Building the Kantorovich potential of three electrons on 7 sites of a simple cubic lattice

A finite lattice model has three electrons, at most one per site. The sites are A (0,0,0), B (1,0,0), C (2,0,0), D (1,1,0), E (2,1,0), F (1,2,0), G (1,3,0). The Coulomb pair energy 36/r is rounded to w = 36, 25, 18, 16, 12, 11 at squared distances r² = 1, 2, 4, 5, 9, 10. The mean occupations are ρ = A 0.3, B 0.5, C 0.4, D 0.6, E 0.5, F 0.5, G 0.2. A plan is a mixture of configurations (lists of occupied sites) with these means, and V is the least mean repulsion of any plan. No quantum state with these occupations has less.

The pair energies are
   B  C  D  E  F  G
A 36 18 25 16 16 11
B    36 36 25 18 12
C       25 36 16 11
D          36 36 18
E             25 16
F                36

Given any potential u on the sites, call a configuration's repulsion minus its sum of u its net energy. If c is the lowest of the 35 net energies, averaging gives V ≥ c + Σ u_i ρ_i. Start from the Hartree potential Σ_{j≠i} w_ij ρ_j, rounded: u = A 58, B 71, C 67, D 75, E 69, F 62, G 51. The lowest is CDG, with c = 54 − 67 − 75 − 51 = −139, so V ≥ −139 + 200.4 = 61.4.

If every lowest configuration has at most k electrons in a set S, but ρ(S) > k, raising u on S by δ gains δ(ρ(S) − k), until a fuller configuration ties. Each step scans many sets for an S with a large gain. It lists the configurations that are lowest, then one that ties with them soonest and its present net energy.
1. S = BDF has ρ = 1.6 but gets 1 from CDG. BEF has 2 there, at 68 − 71 − 69 − 62 = −134, so δ = 5. Now u = (58, 76, 67, 80, 69, 67, 51), c = −144, V ≥ 64.4.
2. S = ADE has ρ = 1.4 but gets 1 from BEF, CDG. ACD has 2 there, at 68 − 58 − 67 − 80 = −137, so δ = 7. Now u = (65, 76, 67, 87, 76, 67, 51), c = −151, V ≥ 67.2.
3. S = DF has ρ = 1.1 but gets 1 from ACD, ADE, AEF, BEF, CDG. CDF has 2 there, at 77 − 67 − 87 − 67 = −144, so δ = 7. Now u = (65, 76, 67, 94, 76, 74, 51), c = −158, V ≥ 67.9.
4. S = BD has ρ = 1.1 but gets at most 1 from ACD, ADE, AEF, BEF, CDF, CDG. BDG has 2 there, at 66 − 76 − 94 − 51 = −155, so δ = 3. Now u = (65, 79, 67, 97, 76, 74, 51), c = −161, V ≥ 68.2.

The lowest configurations can now be mixed into ρ, and such a plan attains the bound:
probability | configuration | repulsion | sum of u
0.4 | BEF | 25 + 18 + 25 = 68 | 229
0.2 | ACD | 18 + 25 + 25 = 68 | 229
0.1 | ADE | 25 + 16 + 36 = 77 | 238
0.1 | BDG | 36 + 12 + 18 = 66 | 227
0.1 | CDF | 25 + 16 + 36 = 77 | 238
0.1 | CDG | 25 + 11 + 18 = 54 | 215
Hence V = 0.4·68 + 0.2·68 + 0.1·77 + 0.1·66 + 0.1·77 + 0.1·54 = 68.2, which is 31.76 below the mean field, Σ_{i<j} w_ij ρ_i ρ_j = 99.96. Relative to that 31.76, the gap was 21% initially, 12% after step 1, 3.1% after step 2 and 0.94% after step 3.

Since c doesn't depend on ρ, the same u is a tangent bound for every other density:
charge moved | tangent bound | exact | an optimal plan
0.1 from C to F | 68.2 + 0.1·7 = 68.9 | 69.1 | 0.4 BEF + 0.2 CDF + 0.1 ACD + 0.1 ADE + 0.1 ADG + 0.1 BDG
0.2 from C to D | 68.2 + 0.2·30 = 74.2 | 74.3 | 0.3 ADE + 0.2 BDG + 0.2 BEF + 0.2 CDF + 0.1 BDF
0.3 from A to G | 68.2 − 0.3·14 = 64 | 64.7 | 0.4 BEF + 0.3 CDG + 0.1 BDG + 0.1 CDF + 0.1 DEG
0.3 from C to A | 68.2 − 0.3·2 = 67.6 | 69.3 | 0.3 BEF + 0.2 ADE + 0.1 ABF + 0.1 ACD + 0.1 ADF + 0.1 ADG + 0.1 BDG